Quantum Max Cut on a graph with 9 vertices and 20 edges, with weights

On 9 qubits, hᵢⱼ = (1 − SWAPᵢⱼ)/2 projects on a singlet. Bound the top eigenvalue λ of Σ w hᵢⱼ over the 20 edges:
w = 2 on 1–2, 1–3, 1–6, 1–9, 2–3, 2–4, 2–5, 4–5, 5–6, 5–7, 6–7, 6–9
w = 1 on 3–4, 3–8, 3–9, 4–7, 4–8, 7–8, 7–9, 8–9

Bounds are rounded outwards (lower ones down, upper ones up). Percentages come from the printed bounds, and the share of λ that the matching achieves is rounded down.

Any state's score bounds λ from below. A maximum cut, {1,4,5,8,9} | {2,3,6,7}, misses 1–9, 2–3, 4–5, 4–8, 6–7, 8–9, and scores 22/2 as a product state. Singlets on the matching 1–3, 2–4, 5–7, 6–9 leave 1/4 on the other edges, and score 8 + 24/4 = 14.

From above, a star of d edges has Σh ≤ (d+1)/2, so the positive parts of 2⟨h⟩ − 1 form a fractional matching. Its dual, yᵢ + yⱼ ≥ w with y = 1 on {1…7,9} (0 elsewhere), gives λ ≤ (32 + 8)/2 = 20.

Squares of Hermitian operators are nonnegative, and expand by h² = h and {hᵢⱼ, hᵢₖ} = (hᵢⱼ + hᵢₖ − hⱼₖ)/2. Images are under the 8 symmetries generated by (2 6)(3 9)(4 7) and (1 2)(4 9)(5 6).
  (2 − (h₁₂ + h₁₃ + h₁₆ + h₁₉))² = 4 − 1.5(h₁₂ + h₁₃ + h₁₆ + h₁₉) − 0.5(h₂₃ + h₂₆ + h₂₉ + h₃₆ + h₃₉ + h₆₉), weight 44, 4 images
  (6 − 2(h₁₃ + h₂₃ + h₃₈) − 3(h₃₄ + h₃₉))² = 36 − 10(h₁₃ + h₂₃ + h₃₈) − 13.5(h₃₄ + h₃₉) − 2(h₁₂ + h₁₈ + h₂₈) − 3(h₁₄ + h₁₉ + h₂₄ + h₂₉ + h₄₈ + h₈₉) − 4.5h₄₉, weight 4, 4 images
  (3 − 2(h₁₂ + h₁₃ + h₂₃))² = 9 − 6(h₁₂ + h₁₃ + h₂₃), weight 42, 4 images
  (3 − 2(h₃₄ + h₃₈ + h₄₈))² = 9 − 6(h₃₄ + h₃₈ + h₄₈), weight 11, 4 images
The weighted sum is ≥ 0, with constant 4×44×4 + 4×4×36 + 4×42×9 + 4×11×9 = 3188. Dropping non-edges, each coefficient of −h should reach 196w:
  1–2, 1–6, 2–5, 5–6: 2×44×1.5 + 4×2 + 42×6 = 392
  8 edges like 1–3: 44×1.5 + 44×0.5 + 4×10 + 4×3 + 42×6 = 392
  3–4, 3–9, 4–7, 7–9: 44×0.5 + 2×4×13.5 + 11×6 = 196
  3–8, 4–8, 7–8, 8–9: 4×10 + 2×4×3 + 2×11×6 = 196
So λ ≤ 3188/196 < 16.2654.

Diagonalization certifies 14.72418 ≤ λ ≤ 14.72419. Measured from the lower end, the stars are 36% off and these squares 10%. At level k of a hierarchy, a semidefinite program finds the best sum of squares of degree-k polynomials in Paulis or swaps:
  Pauli level 1 (8 moments): λ ≤ 17.7501, 21% off
  swap level 1 (67 moments): λ ≤ 15.5046, 5.3% off
  Pauli level 2 (67 moments): λ ≤ 15.3010, 3.9% off
  swap level 1 plus products of two edges (259 moments, 0.5 s): λ ≤ 14.72419, <0.001% off

Uncertified ⟨h⟩ at swap level 1 (in brackets, the top eigenstate), for one edge of each symmetry class: 0.53 (0.41) on 1–2, 0.48 (0.52) on 1–3, 0.39 (0.41) on 3–4, 0.51 (0.36) on 3–8. The relaxation puts 12.360 on the 36 pairs within {1…9}, where a total spin ≥ 1/2 allows (9 − 1)(9 + 3)/8 = 12. That constraint alone gives 15.1900, closing 40% of the gap.

Total spin 9/2 scores 0. For each lower total spin S, the top eigenvalue, and its bound from swap level 1 with ⟨hS²⟩ = S(S+1)⟨h⟩ imposed:
  S = 7/2, irrep [8,1], dimension 9 − 1 = 8: 6; bound 6.054
  S = 5/2, irrep [7,2], dimension 36 − 9 = 27: x/2 ≈ 10.506, where x⁴ − 60x³ + 1307x² − 12220x + 41408 = 0; bound 10.738
  S = 3/2, irrep [6,3], dimension 84 − 36 = 48: 13.030; bound 13.627
  S = 1/2, irrep [5,4], dimension 126 − 84 = 42: 14.724; bound 15.189
Only S = 1/2 has a bound reaching λ.

By the printed squares alone, the matching achieves 14/16.2654 ≥ 86.0% of λ.